Delsarte–Yudin and Cohn–Woo three-point bounds for 19 axes on ℝP⁶ with the logarithmic repulsion −ln r

N = 19 undirected axes in ℝ⁷ act as classical particles. Two at an angle θ have the distance r = sin θ. The energy E sums −ln r over all 171 pairs, and E₀ is its minimum.

Bounds are rounded outwards (lower ones down, upper ones up). The percentages that pairs and triples leave or close come from the printed bounds.

With t = cos²θ, a pair has f(t) = −½ ln(1 − t). The zonal polynomials of ℝP⁶ are P₁ = (7t − 1)/6, P₂ = (33t² − 18t + 1)/16, P₃ = (143t³ − 143t² + 33t − 1)/32, P₄ = (4199t⁴ − 6188t³ + 2730t² − 364t + 7)/384, … By the addition theorem, each structure factor S_k = 1 + (2/19) Σ_pairs P_k(t) is a sum of squares. For h = Σ c_k P_k,
E = 180.5 c₀ − 9.5 h(1) + Σ_pairs (f − h) + 9.5 Σ_(k≥1) c_k S_k,
so E₀ ≥ 180.5 c₀ − 9.5 h(1) if h ≤ f and c₁, c₂, … ≥ 0.

Where should h touch f? The uniform moments are ⟨t^j⟩ = 1/7, 1/21, … If S₁ to S_m vanished, a particle's 18 partners would have Σ t^j = 19⟨t^j⟩ − 1 = 12/7, −2/21, … up to j = m. Rule m, the Gauss or Radau quadrature for these sums, puts w partners at each root t of a polynomial. As f's derivatives are nonnegative, its Hermite interpolant there is an h ≤ f. Each has c_k ≥ 0, and proves E₀ ≥ 9.5 Σ w f. The last column is the rule's own 1 + Σ w P_(m+1)(t), which no real configuration can make negative. All entries are calculated from the unrounded t and w.
m | polynomial | t (w) | f(t) | lower bound | S_(m+1)
1 | 21t − 2 | 2/21 (18) | 0.05004 | 8.5571 | 0.53
At m = 2, the rule has a root outside (0, 1). Rule 1 has S₃ = 1.5, S₄ = 0.63, S₅ = 1.2, S₆ = 0.97, S₇ = 0.95, and nothing negative up to k = 12, so by duality those degrees add nothing.

The tangent at t = 0.1 is, to 6 decimals,
h = 0.05268 + 0.555556(t − 0.1)
= −0.002875 + 0.555556t
= 0.07649 + 0.47619 P₁.
Here f − h = (t − 0.1)² f⁽²⁾(ξ)/2 ≥ 0, h(1) = 0.55268 and E₀ ≥ 8.555.

Rule 1 needs equiangular axes with Σ_z (x·z)(z·y) = (19/7) x·y. Among the 17 triangles on a pair, positive minus negative products of cosines would number (5/7)/√t = 2.3146, so 9.6573 would be positive, which isn't an integer. About one particle, each of its partners would see others at azimuthal cosines 0.236 (×9.657), −0.446 (×7.343), so (from the unrounded values) their structure factors on S⁵ would start 0, 0, 0.76, 0.45, 1.65, 1.53.

For three distinct particles x, y, z let u = x·y, v = x·z, p = y·z − uv and q = (1 − u²)(1 − v²). The zonal polynomials of the azimuths about x become Q₀ = 1, Q₁ = p, Q₂ = (6p² − q)/5, Q₃ = (8p³ − 3pq)/5, Q₄ = (80p⁴ − 48p²q + 3q²)/35, Q₅ = (24p⁵ − 20p³q + 3pq²)/7, … Averaged over triples, for i, j of the parity of k, M_k[i, j] = 17⟨u^i v^j Q_k⟩ + ⟨u^(i+j) (1 − u²)^k⟩ is positive semidefinite, by the same addition theorem, and the Gram determinant requires q ≥ p². A semidefinite program adds this up to total degree D, and interval arithmetic verifies its bound (D = 20 lost precision and is left out).
D | moments | nearest shells t (w) with w > 0.06, uncertified | lower bound | seconds
8 | 14 | 0.1 (18) | no gain | 0.08
12 | 33 | 0.1 (18) | no gain | 0.4
16 | 63 | 0.1 (18) | no gain | 1.4

The best of 1000 numerical descents has, numerically, 7 kinds of site, with t from 0.017 to 0.190. Its verified energy gives 8.5571 ≤ E₀ ≤ 8.6373. Random positions average 15.422, so the correlation energy (the amount that the upper bound saves) is 6.785. Pairs alone leave 1.2% of the correlation energy. Triples close 0% of that at D = 8, 0% at D = 12 and 0% at D = 16, leaving 1.2%.